A particle in a polyomino of 18 squares

· A B C D E
F G H I J K
L M N O P ·
Q · · · R ·

A to R are unit squares. Bound the lowest eigenvalue λ of the continuum −∇² in the lettered region, with ψ = 0 on its walls. How much does λ rise when one square is removed?

Bounds, including those on each rise, are rounded outwards (lower ones down, upper ones up). Gaps and rises come from the printed bounds.

Enlarging the region lowers λ, so the enclosing 6×4 box gives λ ≥ π²(1/36 + 1/16) ≥ 0.8910. Rounding it into a disc of the same area 18 also lowers it (Faber–Krahn), so λ ≥ 2.4048²π/18 ≥ 1.009. Along a wall-to-wall chord of length ℓ, the kinetic energy is at least π²/ℓ² per unit probability. Summed over the axis-parallel chords through a point, 1/ℓ² is 1/36 + 1/16 = 13/144 in J; 1/25 + 1/16 = 41/400 in D and P; 1/36 + 1/9 = 5/36 in F, G, H and I; 1/25 + 1/9 = 34/225 in A, B, C, L, M, N and O; 1/36 + 1/4 = 5/18 in K; 1/25 + 1/4 = 29/100 in E; and no less in Q and R. So λ ≥ 13π²/144 ≥ 0.8910.

The inscribed 4×3 rectangle ABCDGHIJMNOP gives λ ≤ 25π²/144 ≤ 1.714. A better trial state mixes the normalized ground states of four rectangles, each extended by zero: u₁ on ABCDGHIJMNOP (4×3, level 1.714), u₂ on ABCDEGHIJK (5×2, level 2.863), u₃ on FGHIJLMNOP (5×2, level 2.863) and u₄ on FGHIJK (6×1, level 10.15). Where they overlap, (∫uᵢuⱼ, ∫∇uᵢ·∇uⱼ) is (0.753, 1.13) for u₁u₂ and u₁u₃; (0.671, 0.918) for u₁u₄; (0.265, −0.597) for u₂u₃; (0.571, 1.56) for u₂u₄ and u₃u₄. These are rounded to the safe side, and ψ = 10u₁ + 6u₂ + 6u₃ − u₄ has ∫ψ² ≥ 345.676 and ∫|∇ψ|² ≤ 560.102, so λ ≤ 1.621.

Hersch's method gives each shared edge its own number p, and adds p∫ψ² over that edge to the energy on one side and −p∫ψ² on the other, which changes nothing in total. Each square then separates into intervals with these Robin coefficients at their ends (∞ at walls), and λ is at least the lowest square's level. The table gives each interval's two coefficients and its ground state, with rounded constants and coordinates measured within the square, and adds up the exact levels, each rounded down.

square | x ends: ground state | y ends: ground state | level ≥
A | (∞, −0.51): sin(1.15x) | (−0.95, ∞): sin(0.385(1−y)) | 1.333 + 0.148 = 1.481
B | (0.51, −0.01): cos(0.650x − 0.67) | (−0.62, ∞): sin(1.03(1−y)) | 0.422 + 1.057 = 1.479
C | (0.01, 0.4): cos(0.603x − 0.017) | (−0.59, ∞): sin(1.06(1−y)) | 0.363 + 1.133 = 1.496
D | (−0.4, 0.96): sin(0.385(1−x) + 0.38) | (−0.51, ∞): sin(1.15(1−y)) | 0.148 + 1.333 = 1.481
E | (−0.96, ∞): sin(0.345(1−x)) | (−0.49, ∞): sin(1.18(1−y)) | 0.119 + 1.382 = 1.501
F | (∞, −1.52): sinh(1.32x) | (0.41, ∞): sin(1.80(1−y)) | −1.732 + 3.223 = 1.491
G | (1.52, −0.47): sin(0.498x + 0.32) | (0.47, 0.95): cos(1.11y − 0.40) | 0.247 + 1.230 = 1.477
H | (0.47, −0.02): cos(0.618x − 0.65) | (0.59, 0.62): cos(1.05y − 0.51) | 0.381 + 1.097 = 1.478
I | (0.02, 0.47): cos(0.654x − 0.031) | (0.57, 0.59): cos(1.03y − 0.51) | 0.427 + 1.056 = 1.483
J | (−0.47, 1.56): sin(0.510(1−x) + 0.32) | (0.87, 0.51): cos(1.10y − 0.67) | 0.260 + 1.214 = 1.474
K | (−1.56, ∞): sinh(1.37(1−x)) | (∞, 0.49): sin(1.83y) | −1.881 + 3.356 = 1.475
L | (∞, −0.72): sin(0.891x) | (2.91, −0.41): sin(0.835y + 0.28) | 0.794 + 0.697 = 1.491
M | (0.72, −0.39): sin(0.211x + 0.28) | (∞, −0.47): sin(1.20y) | 0.044 + 1.431 = 1.475
N | (0.39, 0): cos(0.587(1−x)) | (∞, −0.59): sin(1.06y) | 0.344 + 1.133 = 1.477
O | (0, 0.32): cos(0.537x) | (∞, −0.57): sin(1.09y) | 0.288 + 1.184 = 1.472
P | (−0.32, ∞): sin(1.34(1−x)) | (2.91, −0.87): sinh(0.543y + 0.19) | 1.783 − 0.295 = 1.488
Q | (∞, ∞): sin(πx) | (∞, −2.91): sinh(2.89y) | 9.869 − 8.365 = 1.504
R | (∞, ∞): sin(πx) | (∞, −2.91): sinh(2.89y) | 9.869 − 8.365 = 1.504

Hence λ ≥ 1.472, set by O. Subdividing tightens this. Each row below uses the optimal p on its grid for the lower bound, and Rayleigh–Ritz with piecewise biquadratic functions for the upper one. Graded parts grow as 1:3:5:… from both ends.

parts per side | numbers p | functions | lower | upper | gap/upper | time
1 | 25 | 51 | 1.480 | 1.531 | 3.3% | 9 ms
2 equal | 122 | 245 | 1.498 | 1.524 | 1.7% | 30 ms
4 equal | 532 | 1065 | 1.509 | 1.522 | 0.85% | 50 ms
8 equal | 2216 | 4433 | 1.5156 | 1.5209 | 0.35% | 0.2 s
8 graded | 2216 | 4433 | 1.5177 | 1.5205 | 0.18% | 0.2 s
16 graded | 9040 | 18081 | 1.51958 | 1.52036 | 0.051% | 1.1 s

The certificate's 1.472 closes 91% of the gap between Faber–Krahn's 1.009 and the upper bound 1.52036.

Removing a square can only raise λ. The same method encloses the new level, here for seven of the squares, favouring the well-occupied ones, beside the (uncertified) probability that each held before. Rises are measured from [1.51958, 1.52036].

removed | probability | lower | upper | rise
B | 6.6% | 2.159 | 2.165 | 42% to 43%
C | 7.1% | 2.165 | 2.170 | 42% to 43%
D | 3.2% | 1.764 | 1.767 | 16% to 17%
G | 8.1% | 1.897 | 1.900 | 24% to 26%
H | 21% | 2.618 | 2.624 | 72% to 73%
I | 22% | 2.620 | 2.627 | 72% to 73%
J | 8.3% | 1.908 | 1.912 | 25% to 26%